Ground-state energy of a 4:1:2 mixture of point ions with Z = 1, 8 and 20 in 3 dimensions

Classical point ions of the species P, Q and R, with charges Z = 1, 8 and 20, fill space in the proportions 4:1:2. The pair energy is Z_i Z_j/r. A rigid background of charge density −1 neutralizes them, so a formula unit takes the volume 52. Bound E₀, the infimum of the energy per formula unit P₄QR₂ over all periodic arrangements, with any cell.

Bounds are rounded outwards (lower ones down, upper ones up). Gaps and other differences come from the printed bounds.

Spread each charge over a ball of radius a. That can only lower the repulsions, and the smeared system's field energy is nonnegative. Undoing the self-energy and the change in the background's attraction leaves −3Z²/(5a) − 2πZa²/5 per particle (Onsager, Lieb and Narnhofer). With one radius for all, the best volume is ΣZ²/ΣZ = 868/52, so a = 1.585 and E₀ ≥ −492.8 (bounds use the unrounded a). It's better to let each cover just the background that it neutralizes, which gives −0.9Z²/a:
species | a | bound per particle | number
P | 0.62035 | −1.4508 | 4
Q | 1.2407 | −46.4254 | 1
R | 1.6839 | −213.7907 | 2
The sum is E₀ ≥ −479.810.

Neutral crystals can coexist as thick slabs, and their energies add. The table gives Ewald energies per particle. It has the pure crystals and the best compounds tried (overall or for this composition), whose free parameters are tuned within a range.
formula | structure type | if unmixed | change | value, at most
P | bcc | – | – | −1.44423
Q | bcc | – | – | −46.21538
R | bcc | – | – | −212.82366
PQ | rock salt | −23.82981 | −0.054 | −23.88391
PQ | NiAs (c/a = 1.63) | −23.82981 | −0.052 | −23.88212
PR | rock salt | −107.13395 | −0.30 | −107.43867
PR | NiAs (c/a = 1.63) | −107.13395 | −0.30 | −107.43867
P₂Q | AlB₂ (c/a = 0.98) | −16.36795 | −0.040 | −16.40793
P₃QR | cubic perovskite | −52.67435 | −0.16 | −52.83154
P₆R | CaB₆ | −31.64129 | −0.040 | −31.68139
The lowest combination with the right composition is PR + P₃QR, with E ≤ −479.035. Here PR is Fm-3m with a = 4.380, P at (0, 0, 0), R at (1/2, 1/2, 1/2). Here P₃QR is Pm-3m with a = 3.141, R at (0, 0, 0), Q at (1/2, 1/2, 1/2), P at (0, 1/2, 1/2). This state is 0.775 above the better smearing bound. Overlaps account (from unrounded values) for 7.7% (P–Q), 0.3% (P–R), 4.3% (Q–R) and 14.6% (R–R), and field energy for the rest.

More generally, replace each pair energy by a smooth h_ij(r) that is no larger. If the matrix of Fourier transforms ĥ_ij(k) is positive semidefinite, the sum of h over all pairs and self-pairs is a sum of squares over k, so keeping k = 0 alone gives E₀ ≥ [Σ n_i n_j ∫(h_ij − v_ij)/52 − Σ n_i h_ii(0)]/2, where n = 4, 1, 2 and v_ij is the true pair energy. A semidefinite program takes h_ij as a Gaussian-smoothed pair energy plus a polynomial in r² times a Gaussian, and interval arithmetic verifies it. Its dual is the relaxed optimum, a set of neighbour shells (uncertified, and counted only above 0.02 neighbours) that no crystal need have. The uniform balls aren't among these functions, which is why a low degree can do worse. The table has the nearest shell of the pairs with R. Gaps are relative to the size of the upper bound.
method | R around P | R around Q | R around R | lower bound | gap | seconds (per Gaussian width)
one radius | – | – | – | −492.8 | 2.9% | –
own radii | – | – | – | −479.810 | 0.16% | –
degree 3 | – | – | – | −482.99 | 0.83% | 1.3
degree 7 | 3.38 at 2.15 | 1.22 at 2.75 | 13.1 at 3.16 | −479.549 | 0.11% | 2.6
degree 15 | 4.68 at 2.14 | 6.22 at 2.72 | 10.2 at 3.15 | −479.354 | 0.067% | 4.5
degree 25 | 4.76 at 2.14 | 5.04 at 2.72 | 10.6 at 3.15 | −479.342 | 0.064% | 11
So −479.342 ≤ E₀ ≤ −479.035. For comparison, PR has 12 P around P at 3.10, 6 R around P at 2.19 and 12 R around R at 3.10; P₃QR has 8 P around P at 2.22, 2 Q around P at 1.57, 4 R around P at 2.22, 6 Q around Q at 3.14, 8 R around Q at 2.72 and 6 R around R at 3.14.

Do the species mix? For one species with Z = 1 at density 1, the same method proves an energy ε of at least −1.448107 per particle. By scaling, a fully separated state, whatever its crystals, has E ≥ Σ n Z^(5/3) ε ≥ −478.922, and the pure crystals above give E ≤ −477.639. The combination above is lower, so mixing saves between 0.113 and 1.703 per formula unit.